Effective mass along ∇z from the ground state's density, in an orthorhombic lattice with space group Pmc2₁

In the infinite continuum, H = −∇² + (∇²√ρ)/√ρ has ground state √ρ, where

ρ = 1 − 0.35 C₁ + 0.25 C₂ − 0.1 C₃ − 0.35 C₄
C₁ = cos x
C₂ = sin y sin z
C₃ = sin 2z
C₄ = cos x cos y

The coordinates are the phases of the reciprocal basis vectors, in which ∇² = ∂x² + 1.5∂y² + 0.5∂z². For small k along ∇z the lowest band is φ|k|². Bound φ = m/m*, which is also a mean-field condensate's superfluid fraction at this density.

Bounds are rounded outwards (lower ones down, upper ones up). Percentages come from the printed numbers.

For periodic u, the state √ρ exp(iκ(z + u)) has energy κ²J, where J = ⟨ρ|∇(z + u)|²⟩ is a mean over the cell. The best u is exact to order κ², so φ = min J/0.5. Subdividing the cell proves 0.15 ≤ ρ ≤ 1.85, so φ ≥ 0.15. By Cauchy–Schwarz, any conserved current also gives a lower bound. A uniform one gives φ ≥ 1/⟨1/ρ⟩ ≥ 0.84, and straight streamlines (Leggett) the mean of each line's harmonic mean, φ ≥ 0.97. At fixed z, ρ averages to 1 − 0.1 sin 2z, so the best u(z) gives the harmonic mean of that, φ ≤ 0.9950.

Any u has a residual r = ∇·ρ∇(z + u), and correcting it would lower J by exactly ⟨r (−∇·ρ∇)⁻¹ r⟩. Replacing ρ there by its extremes puts the minimum between J − R/0.15 and J − R/1.85, where R = ⟨r (−∇²)⁻¹ r⟩. These eleven waves are needed, with −∇²f = tf:

wave | t | mean square
f₁ = sin y cos z | 2 | 1/4
f₂ = cos 2z | 2 | 1/2
f₃ = sin y sin z | 2 | 1/4
f₄ = sin 2z | 2 | 1/2
f₅ = cos x sin y cos z | 3 | 1/8
f₆ = cos x cos 2z | 3 | 1/4
f₇ = cos x cos y cos 2z | 4.5 | 1/8
f₈ = sin y sin 3z | 6 | 1/4
f₉ = cos x sin 2y cos z | 7.5 | 1/8
f₁₀ = cos 2y sin 2z | 8 | 1/4
f₁₁ = sin 4z | 8 | 1/2

∇z·∇C₁ = 0, ∇z·∇C₂ = 0.5 f₁, ∇z·∇C₃ = f₂ and ∇z·∇C₄ = 0. So u = 0 has r = 0.125 f₁ − 0.1 f₂ and R = 0.125²×(1/4)/2 + 0.1²×(1/2)/2 ≈ 0.004453, giving 0.9406 ≤ φ ≤ 0.9952, which gains nothing from below. Next vary u in f₁ and f₂.

−∇·(C₁∇f₁) = 2 f₅
−∇·(C₂∇f₁) = (1/4) f₄ − f₁₀
−∇·(C₃∇f₁) = (1/2) f₃ + (3/2) f₈
−∇·(C₄∇f₁) = (7/4) f₉
−∇·(C₁∇f₂) = 2 f₆
−∇·(C₂∇f₂) = −(1/2) f₃ + (3/2) f₈
−∇·(C₃∇f₂) = 2 f₁₁
−∇·(C₄∇f₂) = 2 f₇

With coefficients c₁ and c₂, J = 0.5 − 0.0625 c₁ + 0.1 c₂ + 0.5 c₁² + c₂². Near its minimum, u = 0.062 f₁ − 0.05 f₂ has J ≈ 0.49555 and
r = 0.001 f₁ − 0.00315 f₃ − 0.003875 f₄ + 0.0434 f₅ − 0.035 f₆ − 0.035 f₇ + 0.02805 f₈ + 0.037975 f₉ + 0.0155 f₁₀ − 0.01 f₁₁.
Then R ≈ 0.000290 (its largest parts being 35% from f₆, 27% from f₅ and 12% from f₇), so 0.9872 ≤ φ ≤ 0.9908. The best u has the symmetry of ∇z·∇ρ, and all such waves up to a cutoff give:

symmetrized waves in u | J/0.5 ≤ | φ ≥ | φ ≤ | width/(1 − φ) | time
6 with t ≤ 2 | 0.9911 | 0.9872 | 0.9908 | 37% | 0.9 ms
16 with t ≤ 4.5 | 0.9907 | 0.9893 | 0.9906 | 13% | 1 ms
37 with t ≤ 8 | 0.99039 | 0.99018 | 0.99038 | 2.1% | 1 ms
87 with t ≤ 15 | 0.990352 | 0.990312 | 0.990349 | 0.38% | 2 ms
202 with t ≤ 27 | 0.9903421 | 0.9903384 | 0.9903418 | 0.035% | 4 ms
449 with t ≤ 48.5 | 0.99034114 | 0.99034089 | 0.99034112 | 0.0024% | 17 ms

So 1.00975308 ≤ m*/m ≤ 1.00975332. Second order in ρ − 1 gives 1 − 0.004453/0.5, which is provably too high, by about 7.8% of 1 − φ. Along ∇x, φ lies in [0.91970, 0.91971], so that direction is heavier. Along ∇y, φ lies in [0.96665, 0.96666], so that direction is heavier.

Changing the modulation gives:

ρ | second order | certified φ
1 − 0.175 C₁ + 0.125 C₂ − 0.05 C₃ − 0.175 C₄ | 0.99777 | [0.99773, 0.99774]
1 + 0.25 C₂ − 0.1 C₃ − 0.35 C₄ | 0.99109 | [0.99085, 0.99086]
1 − 0.35 C₁ − 0.1 C₃ − 0.35 C₄ | 0.99500 | [0.99464, 0.99465]
1 − 0.35 C₁ + 0.25 C₂ − 0.35 C₄ | 0.99609 | [0.99580, 0.99581]
1 − 0.35 C₁ + 0.25 C₂ − 0.1 C₃ | 0.99109 | [0.99055, 0.99056]